The order of the levels of a one-electron model of S

In the continuum in three dimensions, H = −½∇² + V(r) in atomic units, with V(r) = −(1 + 15/(1 + 2.3(e^(1.4r) − 1)))/r. The parameters are round model values. A level's label starts with its number of radial nodes plus ℓ + 1. In what order do the bound levels come, as 16 spin-½ particles fill them, and how short a proof does each step have?

Bounds are rounded outwards (lower ones down, upper ones up), and each staircase's heights away from the curve that it bounds, sometimes with an extra margin. Gaps between levels come from the printed numbers.

At a fixed energy ε, w = √r times the radial function obeys w″ = Qw in the variable ln r, with Q = (ℓ + ½)² + 2r²(V − ε). By Sturm's theorem its zeros count the sector's levels below ε, and raising Q can only remove zeros. So a staircase above Q can prove that one level is below ε, and a staircase below Q that the next is above. The table lists consecutive levels from a validated integration, with the running number of states. It then gives the gap to the next level, between the middles of their intervals and relative to the lower one's binding energy, a separating ε, and the fewest steps found for the two staircases, with at most 60 each and round radii.

level | E between | states | gap | ε | steps
1s | −88.67 and −88.66 | 2 | 91% | −32 | 5 + 4
2s | −7.587 and −7.586 | 4 | 25% | −6.3 | 42 + 32
2p | −5.696 and −5.695 | 10 | 90% | −3 | 8 + 6
3s | −0.5441 and −0.5440 | 12 | 56% | −0.33 | 23 + 22
3p | −0.2375 and −0.2374 | 18 | 52% | −0.15 | 13 + 18
4s | −0.1139 and −0.1138 | 20 | 34% | −0.09 | 20 + 13
4p | −0.07501 and −0.07500 | 26 | 24% | −0.062 | 15 + 7
3d | −0.05698 and −0.05697 | 36 | 9.3% | – | none found
5s | −0.05169 and −0.05168 | 38 | – | – | –
In this model the 16 particles leave two places free in 3p.

Two of these pairs of staircases are written out below. On a step of height ±k², let a be k times its length in ln r. Then y = w′/w becomes k(y + k tanh a)/(k + y tanh a) for +k², and k(y − k tan a)/(k + y tan a) for −k². A finite first step starts w at y = k, and the last step adds a zero if it's entered with y < −k. A wall is an infinitely high step, which starts w at zero or ends the count. Each row gives the radius where a step ends, its height (proved in interval arithmetic), a, the new y and the zeros so far. The proof itself uses unrounded a and y.

For 3p < −0.15, Q = 2.25 − 2r + 0.3r² − 300r/(23e^(1.4r) − 13), and a staircase above Q must give at least two zeros:
r | height | a | y | zeros
0.062 | 2.26 | – | 1.503 | 0
0.11 | 0.59 | 0.4404 | 1.006 | 0
0.155 | −0.35 | 0.2029 | 0.6552 | 0
0.205 | −1.03 | 0.2837 | 0.3023 | 0
0.26 | −1.63 | 0.3034 | −0.09070 | 0
0.34 | −2.13 | 0.3915 | −0.7115 | 0
1.5 | −2.64 | 2.412 | 0.5334 | 1
2.2 | −2.05 | 0.5484 | −0.2779 | 1
3.2 | −1.55 | 0.4665 | −1.019 | 1
4.5 | −0.78 | 0.3011 | −2.017 | 1
6.3 | 1.55 | 0.4189 | −4.249 | 1
10.5 | 14.33 | 1.934 | 8.085 | 2
∞ | wall | – | – | 2

For 4s > −0.15, Q = 0.25 − 2r + 0.3r² − 300r/(23e^(1.4r) − 13), and a staircase below Q must give at most three zeros:
r | height | a | y | zeros
0.0034 | 0.14 | – | 0.3742 | 0
0.0083 | −0.01 | 0.08925 | 0.2736 | 0
0.014 | −0.18 | 0.2218 | 0.1553 | 0
0.0195 | −0.34 | 0.1932 | 0.03921 | 0
0.0285 | −0.59 | 0.2915 | −0.1884 | 0
0.038 | −0.84 | 0.2637 | −0.4614 | 0
0.054 | −1.23 | 0.3897 | −1.106 | 0
0.08 | −1.8 | 0.5273 | −3.629 | 0
0.215 | −3.74 | 1.912 | 0.2894 | 1
0.31 | −4.48 | 0.7745 | −1.571 | 1
2.3 | −5.36 | 4.640 | 4.008 | 3
3.3 | −3.99 | 0.7211 | 0.8150 | 3
4.5 | −3.51 | 0.5811 | −0.3231 | 3
5.5 | −2.79 | 0.3352 | −0.9703 | 3
6.6 | −1.71 | 0.2384 | −1.572 | 3
7.9 | 0.1 | 0.05686 | −2.164 | 3
10 | 3.17 | 0.4197 | −2.816 | 3
∞ | 10.24 | – | k ≈ 3.200 | 3

For 4p < −0.062, Q = 2.25 − 2r + 0.124r² − 300r/(23e^(1.4r) − 13), and a staircase above Q must give at least three zeros:
r | height | a | y | zeros
0.068 | 2.26 | – | 1.503 | 0
0.105 | 0.46 | 0.2947 | 1.038 | 0
0.14 | −0.26 | 0.1467 | 0.7403 | 0
0.18 | −0.83 | 0.2290 | 0.4439 | 0
0.23 | −1.36 | 0.2859 | 0.09098 | 0
0.29 | −1.88 | 0.3178 | −0.3524 | 0
0.39 | −2.36 | 0.4551 | −1.244 | 0
6.1 | −2.89 | 4.675 | 2.517 | 2
10 | −5.34 | 1.142 | −0.7511 | 2
11.5 | −4.35 | 0.2915 | −1.544 | 2
13 | −2.79 | 0.2048 | −2.340 | 2
15 | 0.16 | 0.05724 | −3.481 | 2
18 | 6.43 | 0.4623 | −5.862 | 2
24.5 | 27.69 | 1.622 | 32.67 | 3
∞ | wall | – | – | 3

For 3d > −0.062, Q = 6.25 − 2r + 0.124r² − 300r/(23e^(1.4r) − 13), and a staircase below Q must give no zeros:
r | height | a | y | zeros
3.3 | 0.55 | – | 0.7416 | 0
4.5 | −0.35 | 0.1835 | 0.5126 | 0
5.7 | −1.15 | 0.2535 | 0.2089 | 0
11.5 | −1.82 | 0.9469 | −1.370 | 0
14.5 | −0.36 | 0.1391 | −2.138 | 0
19 | 3.32 | 0.4925 | −2.812 | 0
∞ | 13.01 | – | k ≈ 3.607 | 0